Do 2pπ and 3dσ cross in LiHe⁴⁺?

An electron in ℝ³ has H = −½Δ − 3/r_A − 2/r_B in atomic units, with A and B fixed R apart. In ξ = (r_A+r_B)/R and η = (r_B−r_A)/R, the level 2pπ has axial angular momentum m = 1, no node in ξ and no node in η, and 3dσ has m = 0, no node in ξ and 2 nodes in η (the names are those of the united atom). Are their energies E(R) ever equal?

Bounds are rounded outwards (lower ones down, upper ones up). The column "apart by at least" and the percentage come from the printed bounds.

2pπ starts from charge 5's 2p as −25/8 + (5/4)R². At large R, 2pπ becomes A's n = 2 parabolic state with n₁ = 0, n₂ = 0, at −9/8. There it is about −9/8 − 2/R.
3dσ starts from charge 5's 3d as −25/18 − (20/189)R². 1sσ, 2pσ and 3dσ never cross, so at large R they end at −9/2 (n = 1 on A), −2 (n = 1 on B) and −9/8 (n = 2 on A), 3dσ with parabolic numbers n₁ = 0, n₂ = 1. There it is about −9/8 − 2/R − 2/R².
These series put 2pπ lower at small R and 3dσ lower at large R.

With E = −2p²/R², 2r_Ar_B(H−E) is the sum of X = −∂(ξ²−1)∂ + m²/(ξ²−1) + p²(ξ²−1) − 5Rξ on ξ > 1 and Y = −∂(1−η²)∂ + m²/(1−η²) + p²(1−η²) − Rη on |η| < 1. 2pπ pairs X's lowest eigenvalue α with Y's lowest β, and 3dσ the lowest with the third. As α + β grows with p and vanishes at the level, a level is above a trial energy exactly when its α + β > 0 there. On Laguerre and Legendre series, X and Y are diagonal plus a sum of squares. Dropping the squares beyond a cut gives exact floors under α and β, and zeroing the coefficients beyond it gives ceilings.
At R = 2 and p = 2, 2pπ has α ≤ −5.1 and β ≤ 4.9, so α + β ≤ −0.2; 3dσ has α ≥ −7.82 and β ≥ 8.09, so α + β ≥ 0.27. So 2pπ < −2(2/2)² < 3dσ.
At R = 3 and p = 2.9, 2pπ has α ≥ −6.8 and β ≥ 7.3, so α + β ≥ 0.5; 3dσ has α ≤ −11.0 and β ≤ 10.7, so α + β ≤ −0.3. So 3dσ < −2(2.9/3)² < 2pπ.
Hence they cross between 2 and 3. At 3, cuts at N Laguerre and L Legendre terms give:
N | L | 3dσ | 2pπ | apart by at least | time
2 | 4 | [−2.33, −1.86] | [−1.84, −1.77] | 0.02 | 10 ms
2 | 6 | [−1.958, −1.937] | [−1.782, −1.781] | 0.155 | 20 ms

Bisecting [2, 3], with cuts that enclose each level to 1/30 of their difference before rounding:
R | 2pπ | 3dσ | lower | N, L (each the larger of the two levels')
2.5 | [−1.906, −1.904] | [−1.970, −1.967] | 3dσ | 2, 7
2.2 | [−1.998, −1.997] | [−1.947, −1.946] | 2pπ | 3, 7
2.4 | [−1.935, −1.933] | [−1.966, −1.965] | 3dσ | 3, 7
2.3 | [−1.9644, −1.9643] | [−1.9581, −1.9579] | 2pπ | 3, 7
2.35 | [−1.949, −1.948] | [−1.963, −1.962] | 3dσ | 3, 7
2.32 | [−1.9581, −1.9580] | [−1.9598, −1.9597] | 3dσ | 3, 8
2.31 | [−1.9613, −1.9611] | [−1.9589, −1.9588] | 2pπ | 3, 8
2.315 | [−1.95962, −1.95960] | [−1.95931, −1.95929] | 2pπ | 3, 9
A crossing lies in [2.315, 2.32], a range of 0.22%. The product RE falls as R grows, by the virial theorem, so the energy there is between 2.32×(−1.9581)/2.315 ≥ −1.9624 and 2.315×(−1.9596)/2.32 ≤ −1.9553, using long cuts for 2pπ's floor at 2.32 and its ceiling at 2.315.

There, uncertified, 2pπ has kinetic energy 1.23, ⟨ξ⟩ = 1.53 and ⟨η⟩ = 0.35 in its eigenfunctions of X and Y, and 3dσ has 2.16, 1.31 and 0.01, so the slopes differ by 0.93/2.32 ≈ 0.40.

Since RE falls, on a stretch [x, y] the difference 2pπ − 3dσ is at least (y × 2pπ's floor at y − x × 3dσ's ceiling at x)/y:
on [5.65, 6], (5.65×1.561 − 6×1.456)/6 ≥ 0.0139;
on [5.27, 5.65], (5.27×1.602 − 5.65×1.476)/5.65 ≥ 0.0182;
on [4.84, 5.27], (4.84×1.65 − 5.27×1.51)/5.27 ≥ 0.00537;
on [4.37, 4.84], (4.37×1.72 − 4.84×1.54)/4.84 ≥ 0.0129;
on [3.88, 4.37], (3.88×1.8 − 4.37×1.58)/4.37 ≥ 0.0181;
on [3.43, 3.88], (3.43×1.87 − 3.88×1.64)/3.88 ≥ 0.0131;
on [3.07, 3.43], (3.07×1.93 − 3.43×1.71)/3.43 ≥ 0.0174;
on [3, 3.07], (3×1.93 − 3.07×1.77)/3.07 ≥ 0.115.
That excludes a crossing from 3 to 6.